46 particles with the Coulomb repulsion 1/r in a periodic 2D cell

46 identical classical particles lie in a periodic cell of area 46, which is a square. They and their images interact by v(r) = 1/r, in a uniform neutralizing background. Enclose e₀, the least value of the energy per particle e.

Bounds, including those on the frustration, are rounded outwards (lower ones down, upper ones up) after allowing for numerical error, which can move even a round value. Gaps come from the printed bounds.

The edges are 6.782, 6.782, and the wave exp(2πik·x) with indices (n₁ n₂) has k² = q/46, where q = n₁² + n₂². Take Ewald's split v = s + w with s = erfc(√π r)/r, and let a hat denote the Fourier transform. Then e = b + ½ Σ s(r) + ½ Σ m ŵ(k). The first sum is over a particle's partners and images, averaged over particles, and the second over k ≠ 0, with m = |Σ exp(2πik·x)|²/2116. The constant is b = [−ŝ(0) − w(0)]/2 = −2. Both sums are nonnegative, so e₀ ≥ −2.0001.

A Bravais lattice fits if its reciprocal basis has integer indices with determinant ±46. The best found are:
basis | q | first three r (partners) | ½ Σ s | ½ Σ m ŵ | e, at most
(1 7) (6 −4) | 50, 52 | 1.043 (2), 1.063 (2), 1.123 (2) | 0.020194 | 0.020194 | −1.95961
(6 2) (5 −6) | 40, 61 | 0.933 (2), 1.152 (2), 1.189 (2) | 0.02665 | 0.02665 | −1.9467
(5 4) (4 −6) | 41, 52 | 0.944 (2), 1.063 (2), 1.359 (2) | 0.0269 | 0.0269 | −1.9462
(2 −6) (7 2) | 40, 53 | 0.933 (2), 1.073 (2), 1.391 (2) | 0.02801 | 0.02801 | −1.9439
None of 304 numerical descents beats the first.

Following Delsarte and Yudin, move a function g(x) = Σ g_k cos(2πk·x)/46 from the first sum to the second. Both stay nonnegative if g lies below s summed over images and g_k ≥ −ŵ(k), and the bound rises by [g₀ − g(0)]/2. Linear programs find g, and Taylor bounds on boxes prove the inequality. Gaps are relative to the 0.0404 between b and the upper bound. Unused waves have g_k = 0, so their ½ Σ m ŵ is dropped, which is listed for the best trial on the same scale. The relaxed (dual) optimum can give an unused wave an impossible m ≤ −0.002, and the first with k² < 5.5 is named.
q up to | waves | lower bound | gap | dropped | violated | seconds
13 | 44 | −1.9969 | 92% | 50% | m(4 0) = −0.24 | 0.06
29 | 96 | −1.9841 | 61% | 50% | m(4 4) = −0.37 | 0.2
50 | 160 | −1.9807 | 52% | 29% | m(8 1) = −0.091 | 0.2
101 | 324 | −1.96048 | 2.2% | under 0.1% | m(10 2) = −0.22 | 0.5 (second of two passes)
153 | 488 | −1.96010 | 1.2% | under 0.1% | m(10 8) = −0.030 | 1.6
229 | 724 | −1.96008 | 1.2% | under 0.1% | m(13 8) = −0.018 | 1.0
So −1.96008 ≤ e₀ ≤ −1.95961.

Some waves of the best certificate, with m averaged over those related by symmetry (uncertified; 0 means zero within the solvers' tolerance):
indices | number | q | k | ŵ | ŵ + g_k | m, relaxed | m, trial
(1 0) | 4 | 1 | 0.147 | 4.83 | 4.88 | 0 | 0
(1 1) | 4 | 2 | 0.209 | 2.88 | 2.93 | 0 | 0
(2 0) | 4 | 4 | 0.295 | 1.56 | 1.60 | 0 | 0
(5 3) | 8 | 34 | 0.860 | 0.0362 | 0.0192 | 0 | 0
(6 0) | 4 | 36 | 0.885 | 0.0301 | 0.0135 | 0 | 0
(6 1) | 8 | 37 | 0.897 | 0.0274 | 0.0114 | 0 | 0
(6 2) | 8 | 40 | 0.933 | 0.0208 | 0.00676 | 0 | 0
(5 4) | 8 | 41 | 0.944 | 0.0190 | 0.00536 | 0 | 0
(6 3) | 8 | 45 | 0.989 | 0.0133 | 0.0022 | 0 | 0
(7 0) | 4 | 49 | 1.032 | 0.00938 | 6.1×10⁻⁵ | 0 | 0
(5 5) | 4 | 50 | 1.043 | 0.00860 | 0 | 0.19 | 0
(7 1) | 8 | 50 | 1.043 | 0.00860 | 0 | 0.061 | 0.25
(6 4) | 8 | 52 | 1.063 | 0.00724 | 0 | 0.13 | 0.25
(7 2) | 8 | 53 | 1.073 | 0.00664 | 0 | 0.35 | 0
(7 3) | 8 | 58 | 1.123 | 0.00435 | 0 | 0.024 | 0.25
(6 5) | 8 | 61 | 1.152 | 0.00338 | 0 | 0.063 | 0
(8 0) | 4 | 64 | 1.180 | 0.00264 | 0 | 0.078 | 0
(7 4) | 8 | 65 | 1.189 | 0.00243 | 0.00049 | 0 | 0
(8 1) | 8 | 65 | 1.189 | 0.00243 | 0.00015 | 0 | 0
(8 2) | 8 | 68 | 1.216 | 0.00190 | 0.00058 | 0 | 0
(12 8) | 8 | 208 | 2.126 | 4.61×10⁻⁸ | 2.0×10⁻⁵ | 0 | 0.25
Over all waves, and from unrounded values, the trial's ½ Σ (ŵ + g_k) m is 6% of the gap, with 4% from (12 8), and its pairs' s − g is the rest.

The infinite triangular crystal has e = −1.960516. This cell provably frustrates it, by between 0.00043 and 0.00091 per particle.